Building a superpotential for a potential that changes its power, one function at a time

In the continuum in three dimensions, H = −∇² + V(r) (ħ = 1, mass ½), with V(r) = 0.5r√(1 + r). Bound the lowest level E with ℓ = 0 and with ℓ = 1 by factorizing H. Errors are relative to the kinetic energy.

Bounds are rounded outwards (lower ones down, upper ones up). Errors come from the printed numbers, unless stated otherwise.

For ℓ = 0 and any φ(r), let A = d/dr − 1/r + φ. On reduced radial functions H = A†A + L, where L = V + φ′ + 2φ/r − φ², so E ≥ inf L (Barta), as A†A ≥ 0. If the solution of Au = 0 has a finite norm and energy, it gives the upper bound ⟨L⟩. Maximizing inf L is a convex problem. Of 32 candidate terms, each step adds the one that does best and can be rounded and proved in interval arithmetic, with near ties going to the shorter formula. A few of the others, picked by rank, are compared with it, using unrounded and uncertified optima. The tables give each step's bounds, L at a few radii, and the time to round and prove the lower bound. Errors are measured from the middle of the node count's interval.

1. Alone, r e^(−0.2r) leaves an error of 12%. Using r/(25 + r²) instead would make it 1.2 times as large, and using r e^(−0.04r²) instead would make it 1.2 times as large. With φ = 0.75r e^(−0.2r), L = 0.5r√(1 + r) + 2.25e^(−0.2r) − 0.15r e^(−0.2r) − 0.5625r²e^(−0.4r) ≥ 1.99, tightest at r ≈ 1.6.
2. Adding r e^(−0.25r²) removes 85% of the error. That gain would be 94% as large with r/(4 + r²), under 1% with e^(−r) and under 1% with a constant. With φ = 0.91r e^(−0.2r) − 0.185r e^(−0.25r²), L = 0.5r√(1 + r) + 2.73e^(−0.2r) − 0.182r e^(−0.2r) − 0.8281r²e^(−0.4r) − 0.555e^(−0.25r²) + 0.0925r²e^(−0.25r²) + 0.3367r²e^(−0.05r(4 + 5r)) − 0.034225r²e^(−0.5r²) ≥ 2.071, tightest at r ≈ 0.90 and 2.3.
3. Adding r e^(−4r²) removes 7.0% of the error. That gain would be 99% as large with r/√(25 + r²), under 1% with e^(−r) and under 1% with a constant. With φ = 0.91r e^(−0.2r) − 0.186r e^(−0.25r²) − 0.02r e^(−4r²), φ′ = 0.182(5 − r)e^(−0.2r) + 0.093(r² − 2)e^(−0.25r²) + 0.02(8r² − 1)e^(−4r²) and L ≥ 2.072, tightest at r ≈ 0.97 and 2.3.

A validated node count gives 2.0853 < E < 2.0854, with a kinetic energy near 0.828.
step | lower | error | upper | error | L(0.2) | L(0.83) | L(1.4) | L(2.2) | L(4) | time
1 | 1.99 | 12% | u ∉ L² | – | 2.222 | 2.084 | 1.996 | 2.075 | 3.396 | 10 ms
2 | 2.071 | 1.7% | u ∉ L² | – | 2.133 | 2.072 | 2.079 | 2.072 | 2.758 | 40 ms
3 | 2.072 | 1.6% | u ∉ L² | – | 2.085 | 2.074 | 2.080 | 2.073 | 2.758 | 60 ms

Refitting without one term multiplies the final unrounded error by 43 (r e^(−0.2r)), 8.0 (r e^(−0.25r²)) and 1.2 (r e^(−4r²)).

For ℓ = 1, L = V + φ′ + 4φ/r − φ².

1. Alone, r/(25 + r²) leaves an error of 8.1%. Using r e^(−0.04r²) instead would make it 1.3 times as large, and using r e^(−0.2r) instead would make it 1.5 times as large. With φ = 15.5r/(25 + r²), L = 0.5r√(1 + r) + 77.5/(25 + r²) − 271.25r²/(25 + r²)² ≥ 3.08, tightest at r ≈ 2.4. Here u = r² (25 + r²)^(−7.75).
2. Adding r e^(−0.04r²) removes 36% of the error. That gain would be 35% as large with e^(−2r). With φ = 41r/(25 + r²) − 1.016r e^(−0.04r²), L = 0.5r√(1 + r) − 5.08e^(−0.04r²) + 0.08128r²e^(−0.04r²) − 1.032256r²e^(−0.08r²) + 205/(25 + r²) + 83.312r²e^(−0.04r²)/(25 + r²) − 1763r²/(25 + r²)² ≥ 3.117, tightest at r ≈ 0 and 2.6. Here u = r² (25 + r²)^(−41/2) exp(−12.7e^(−0.04r²)).
3. Adding r e^(−4r²) removes 48% of the error. That gain would be 99% as large with e^(−2r). With φ = 42.7r/(25 + r²) − 1.114r e^(−0.04r²) + 0.4r e^(−4r²), φ′ = −42.7(5 + r)(r − 5)/(25 + r²)² + 0.04456(2r² − 25)e^(−0.04r²) + 0.4(1 − 8r²)e^(−4r²) and L ≥ 3.149, tightest at r ≈ 2.1.

A validated node count gives 3.183771 < E < 3.183772, with a kinetic energy near 1.28.
step | lower | error | upper | error | L(0.6) | L(1.4) | L(2) | L(2.8) | L(4) | time
1 | 3.08 | 8.1% | 3.196 | 0.96% | 3.28 | 3.23 | 3.11 | 3.12 | 3.78 | 10 ms
2 | 3.117 | 5.2% | 3.1850 | 0.096% | 3.302 | 3.255 | 3.158 | 3.121 | 3.250 | 40 ms
3 | 3.149 | 2.7% | 3.18465 | 0.069% | 3.326 | 3.182 | 3.151 | 3.197 | 3.383 | 70 ms